Nine quantum particles joined as a tree with five leaves: bounds from springs

Nine distinguishable particles of mass 1 move in the three-dimensional continuum at zero total momentum. They are bonded along 12, 13, 14, 15, 26, 28, 67, 89, and H = Σpᵢ²/2mᵢ + Σ_bonds v(r), with ħ = 1. Bound the ground-state energy E for v = √r and v = r⁴.

Bounds are rounded outwards (lower ones down, upper ones up), and the constants in their formulas in the safe direction. Percentages come from the printed numbers.

If the kinetic energy is at least Σap², with each p conjugate to its bond, then E is at least the sum of the lowest levels e(a) of ap² + v. The naive split divides each particle's 1/2m equally among its bonds. Any springs kr²/2 on the bonds give a split that wastes nothing: if their ground state has ⟨r²⟩ = (3/2)D on a bond, then a = kD²/2 and p = Σₗ⟨rₗ·r⟩pₗ/⟨r²⟩ (optimized Hall–Post). In the tables D, a and e are rounded down in turn, and sums count each bond of a row. For k = 1 the normal modes' z = ω² solve (z − 1)²(z² − 3z + 1)(z² − 4z + 1)(z² − 7z + 9) = 0, and are 0.268, 0.382, 1, 1, 1.70, 2.62, 3.73, 5.30, so Σω = ΣD ≈ 10.29.
bonds | naive a | D | a
12 | 1/8 + 1/6 = 7/24 | 1.16997 | 0.68441
13, 14, 15 | 1/8 + 1/2 = 5/8 | 1.30406 | 0.85028
26, 28 | 1/6 + 1/4 = 5/12 | 1.25001 | 0.78126
67, 89 | 1/4 + 1/2 = 3/4 | 1.35444 | 0.91725

For v = √r, scaling gives e(a) ≥ 1.83339 a^(1/5). The best springs obey k ∝ 1/D^(3/4), solved by iteration (0.08 s) and rounded.
bond | naive e | e at k = 1 | tuned k | D | a | e
12 | 1.432 | 1.69948 | 1 | 1.18102 | 0.69740 | 1.70589
13 (×3) | 1.668 | 1.77487 | 0.89 | 1.37990 | 0.84733 | 1.77363
26 (×2) | 1.538 | 1.74507 | 0.93 | 1.29727 | 0.78255 | 1.74565
67 (×2) | 1.730 | 1.80199 | 0.85 | 1.46545 | 0.91270 | 1.80019
Summing over bonds gives E ≥ 12.972 (naive), 14.11821 (k = 1) and 14.11846 (tuned k). Parabolas α + 0.166 kr²/2 that touch v lie above it, so envelope theory gives Σα + (3/2)Σω ≤ 8.968 + 14.655 × √0.166, and E ≤ 14.939. A Gaussian with variances sD has ⟨H⟩ ≤ 3.6636/s + 10.642 s^(1/4), so E ≤ 14.182 at s = 1.29. Write it as exp(−ρ²/4s). Any function of this hyperradius ρ sees at most −0.61060∇² + 4.8461 √ρ in 24 dimensions, the operator that reproduces those terms, so E ≤ 14.172. On a tree, a product of two-body ground states has no cross terms, so E ≤ 8 e(1) ≤ 14.668, as e(1) ≤ 1.8334.
Thus 14.11846 ≤ E ≤ 14.172. Relative to the best upper bound, the three splits fall short by 8.5%, 0.38% and 0.38%, and the envelope misses by 5.4%. Tuning the springs closes under 1% of the gap left at k = 1.

For v = r⁴, scaling gives e(a) ≥ 3.79967 a^(2/3). The best springs obey k ∝ D, solved by iteration (0.08 s) and rounded.
bond | naive e | e at k = 1 | tuned k | D | a | e
12 | 1.671 | 2.9509 | 0.9 | 1.22524 | 0.67554 | 2.9253
13 (×3) | 2.777 | 3.4102 | 0.97 | 1.32549 | 0.85210 | 3.4151
26 (×2) | 2.119 | 3.2231 | 0.95 | 1.28223 | 0.78095 | 3.2222
67 (×2) | 3.136 | 3.5870 | 1 | 1.35633 | 0.91981 | 3.5937
Summing over bonds gives E ≥ 20.512 (naive), 26.8017 (k = 1) and 26.8024 (tuned k). Parabolas α + 4.05 kr²/2 that touch v lie below it, so envelope theory gives Σα + (3/2)Σω ≥ −7.625 + 15.163 × √4.05, and E ≥ 22.889. A Gaussian with variances sD has ⟨H⟩ ≤ 3.7909/s + 206.10 s², so E ≤ 27.141 at s = 0.21. Functions of its hyperradius see at most −0.63182∇² + 0.33029 ρ⁴ in 24 dimensions, so E ≤ 27.072. On a tree, a product of two-body ground states has no cross terms, so E ≤ 8 e(1) ≤ 30.398, as e(1) ≤ 3.79968.
Thus 26.8024 ≤ E ≤ 27.072. Relative to the best upper bound, the three splits fall short by 24%, 1.0% and 1.0%, and the envelope misses by 15%. Tuning the springs closes under 1% of the gap left at k = 1.